Nucleation of superconductivity at a surface in a reversing magnetic field

The linearized Ginzburg–Landau operator H = −∂²/∂x² + (−i∂/∂y − A(x))² + V(x) acts in the continuum half-plane, with ∂ψ/∂x = 0 at x = 0. The field B = A′ is −0.5 for 0 < x < 0.5, 0.5 for 0.5 < x < 2.5 and 1 for x > 2.5, and A(0) = 0. V is 0.5 for 0 < x < 0.5, and otherwise 0. Enclose E, the bottom of the spectrum.

Bounds are rounded outwards (lower ones down, upper ones up), and the least values of G and the parabolas' minima are rounded down. Gaps come from the printed numbers.

Here A = −½x, ½x − 0.5 and x − 1.75 in turn. For ψ = e^(iky)f(x), the potential for f is (A − k)² + V, with lowest level E(k).

From above, take f = 49 − 4x² on 0 < x < 3.5, and 0 elsewhere.
x | ∫f² | ∫f′² | ∫Af² | ∫A²f²
0 to 0.5 | 17764/15 | 8/3 | −7057/48 | 10249/420
0.5 to 2.5 | 46336/15 | 992/3 | 7072/15 | 30752/105
2.5 to 3.5 | 3128/15 | 1744/3 | 3166/15 | 46589/210
The best k is ⟨A⟩ ≈ 0.1195, with energy 0.2041 + 0.1203 − 0.0143 + 0.1321 (the last from V), so E ≤ 0.443.

At k = 0.2, for any continuous F, expanding ∫(f′ + Ff)² ≥ 0 bounds E(k) by the least of G = F′ − F² + (A − 0.2)² + V.
x | F | G | least
0 to 0.25 | −0.2x | 0.34 + 0.2x + 0.21x² | 0.340
0.25 to 0.5 | 0.01 − 0.24x | 0.2999 + 0.2048x + 0.1924x² | 0.363
0.5 to 0.75 | −0.23 + 0.24x | 0.6771 − 0.5896x + 0.1924x² | 0.343
0.75 to 1 | −0.29 + 0.32x | 0.7259 − 0.5144x + 0.1476x² | 0.359
1 to 1.25 | −0.33 + 0.36x | 0.7411 − 0.4624x + 0.1204x² | 0.351
1.25 to 1.5 | −0.38 + 0.4x | 0.7456 − 0.396x + 0.09x² | 0.354
1.5 to 1.75 | −0.44 + 0.44x | 0.7364 − 0.3128x + 0.0564x² | 0.361
1.75 to 2 | −0.51 + 0.48x | 0.7099 − 0.2104x + 0.0196x² | 0.367
2 to 2.25 | −0.59 + 0.52x | 0.6619 − 0.0864x − 0.0204x² | 0.364
2.25 to 2.5 | −0.68 + 0.56x | 0.5876 + 0.0616x − 0.0636x² | 0.344
above 2.5 | −1.53 + 0.9x | 2.3616 − 1.146x + 0.19x² | 0.633
The boundary term has the right sign, as F(0) = 0 ≥ 0, so E(0.2) ≥ 0.340, against an uncertified estimate of 0.401.

Outside −2.75 ≤ k ≤ 3.25, |A − k| ≥ 2.5 for 0 ≤ x ≤ 2.5. Any zero of A − k then has 2.5 magnetic lengths of uniform field on each side. Cut out with Neumann ends, that oscillator starts above 0.98|B|, and the potential is higher everywhere else, so E(k) ≥ 0.98. In between, E(k) − k² is a minimum of functions linear in k, so it's concave and lies above its chords. Fine step potentials bound E(k) at each node:
k | E(k) ≥ | parabola below E back to the last node (rounded) | its minimum
−2.75 | 7.864 | – | –
−0.5 | 0.727 | k² + 0.0780k + 0.5160 | 0.727 at −0.5
0.1 | 0.400 | k² − 0.1450k + 0.4045 | 0.399 at 0.07
0.19 | 0.400 | k² − 0.2900k + 0.4190 | 0.397 at 0.145
0.4 | 0.438 | k² − 0.4090k + 0.4416 | 0.399 at 0.20
1 | 0.717 | k² − 0.9350k + 0.6520 | 0.433 at 0.47
2.1 | 0.982 | k² − 2.8591k + 2.5761 | 0.532 at 1.43
3.25 | 0.999 | k² − 5.3352k + 7.7760 | 0.659 at 2.67
The weakest stretch, 0.1 to 0.19, gives E ≥ 0.397.

Finite elements at k = 0.15 give E ≤ 0.399286. Adding nodes where the bound is weakest, with each E(k) bounded to five places:
nodes | weakest k | lower | gap/max abs(B) | seconds
2 | 0.82 | −4.9 | 5.3 | 0.5
4 | 0.08 | −0.14 | 0.54 | 0.9
7 | 0.19 | 0.3934 | 0.0059 | 1
10 | 0.16 | 0.399222 | 6.4e-5 | 2
With 10 nodes, the parabolas stay above the unrounded upper bound outside [0.14, 0.19], so any minimizing k lies there.

At k = 0.15, ⟨x⟩ ≈ 1.17, ⟨(A − k)²⟩ ≈ 0.124 and E″ ≈ 1.4, and the regions hold 0.22554, 0.71923 and 0.05523 of the state (uncertified). The band dips at least 0.600 below the bulk Landau level 1.